13 repelling beads joined by 20 springs

Classical beads a to m move in three dimensions. Each of the springs ab, ac, af, bc, bg, cd, de, df, ef, eg, gh, gl, hi, hj, ij, im, jk, kl, km, lm has the energy r²/2, and each of the 78 pairs of beads adds 1/r, r being their distance. Springs can cross. Enclose the lowest energy E₀.

Bounds are rounded outwards (lower ones down, upper ones up), the best c down, and energies in other dimensions up. Unless stated otherwise, gaps come from the printed bounds, and shares of the gap are rounded so that they add up.

For any w > 0, 1/r ≥ m(w) − wr²/2 with m = (3/2)w^(1/3), and equality at w = 1/r³. Giving each pair a weight w leaves Σ m(w) plus a quadratic form in the positions, with the matrix Ω = L − L(w), where L is the springs' graph Laplacian and L(w) that of the weights. So Ω ⪰ 0 proves E₀ ≥ Σ m(w).

Equal weights. The degrees are 3, 3, 3, 3, 3, 3, 4, 3, 3, 3, 3, 3, 3, and det(λ − L) = λ(λ − 3)²(λ − 5)²(λ² − 4λ + 1)(λ² − 6λ + 7)²(λ² − 8λ + 13). Its lowest nonzero root, 0.26795, must cover the eigenvalue 13w of L(w), so w = 0.02061 (rounded down) and E₀ ≥ 32.07.

Paths. There are 20, 26, 16, 16 pairs at graph distances D = 1, 2, 3, 4. Try w = c/D³. By Cauchy–Schwarz a pair's r² is at most D times the sum of r² along a shortest path, so it loads each spring there by c/D², shared equally among such paths. The loads, divided by c, are
bg eg gh gl: 1 + 5/4 + 8/9 + 8/16 = 3.6389
ab bc de ef hi hj kl lm: 1 + 2/4 + 2/9 + 4/16 = 1.9722
af cd im jk: 1 + 3/4 = 1.75
ac df ij km: 1 + 1/4 = 1.25
Loads up to 1 keep Ω ⪰ 0, so c ≈ 0.2748. The unrounded c gives m ≈ 0.9752, 0.4876, 0.3251, 0.2438 and E₀ ≥ 41.28. Testing Ω directly allows c = 0.3541, for 44.92.

Free weights. E is convex in the Gram matrix of the beads, so its minimum in 12 dimensions is easy to find, and its unrounded distances give the best w, here rounded down.
pairs | D | r | w | m | r in 3D
ab bc de ef hi hj kl lm | 1 | 1.244 | 0.518 | 1.2047 | 1.24
ac df ij km | 1 | 1.038 | 0.893 | 1.4445 | 1.04
af cd im jk | 1 | 1.275 | 0.482 | 1.1761 | 1.28
bg eg gh gl | 1 | 1.689 | 0.207 | 0.8873 | 1.69
ad cf ik jm | 2 | 1.645 | 0.224 | 0.9110 | 1.64
ae bd bf ce hk hm il jl | 2 | 1.924 | 0.14 | 0.7789 | 1.92
ag cg dg fg gi gj gk gm | 2 | 2.704 | 0.0506 | 0.5548 | 2.71
be hl | 2 | 1.687 | 0.208 | 0.8887 | 1.68
bh bl eh el | 2 | 3.161 | 0.0316 | 0.4742 | 3.16
ah al bi bj bk bm ch cl dh dl ei ej ek em fh fl | 3 | 4.207 | 0.0134 | 0.3563 | 4.10–4.31
ai aj ak am ci cj ck cm di dj dk dm fi fj fk fm | 4 | 5.281 | 0.00679 | 0.2840 | 5.16–5.41
Ω has the diagonal 0.638, 1.152, 0.638, 0.638, 1.152, 0.638, 2.767, 1.152, 0.638, 0.638, 0.638, 1.152, 0.638, and exact elimination finds only the positive pivots 0.638, 0.788, 0.219, 0.130, 0.02, 0.008, 0.490, 0.478, 0.374, 0.006, 0.009, 0.008. So E₀ ≥ 51.901. Weights of 14 digits (0.02 s) give 51.9296, and with the best of 150 descents in 3D,
51.9296 ≤ E₀ ≤ 51.9345.

Relative to the upper bound, the gap is 38% with equal weights, 21% with paths, 14% with the best c and 0.0094% with free weights. The relaxed optimum spans 5 dimensions (numerically), with Σx² = 61.6, 3.05, 3.05, 1.08, 1.08 along its principal axes. The trial has Σx² = 61.7, 4.12, 4.12. Of the gap, from unrounded values, under 0.1% is the quadratic form Ω, and the tangents lose over 99.9%, led by the rows of ah (73.0%) and ai (26.8%). The best energies found in 1D (63.7827) and in 2D (53.3570) obey the same bound.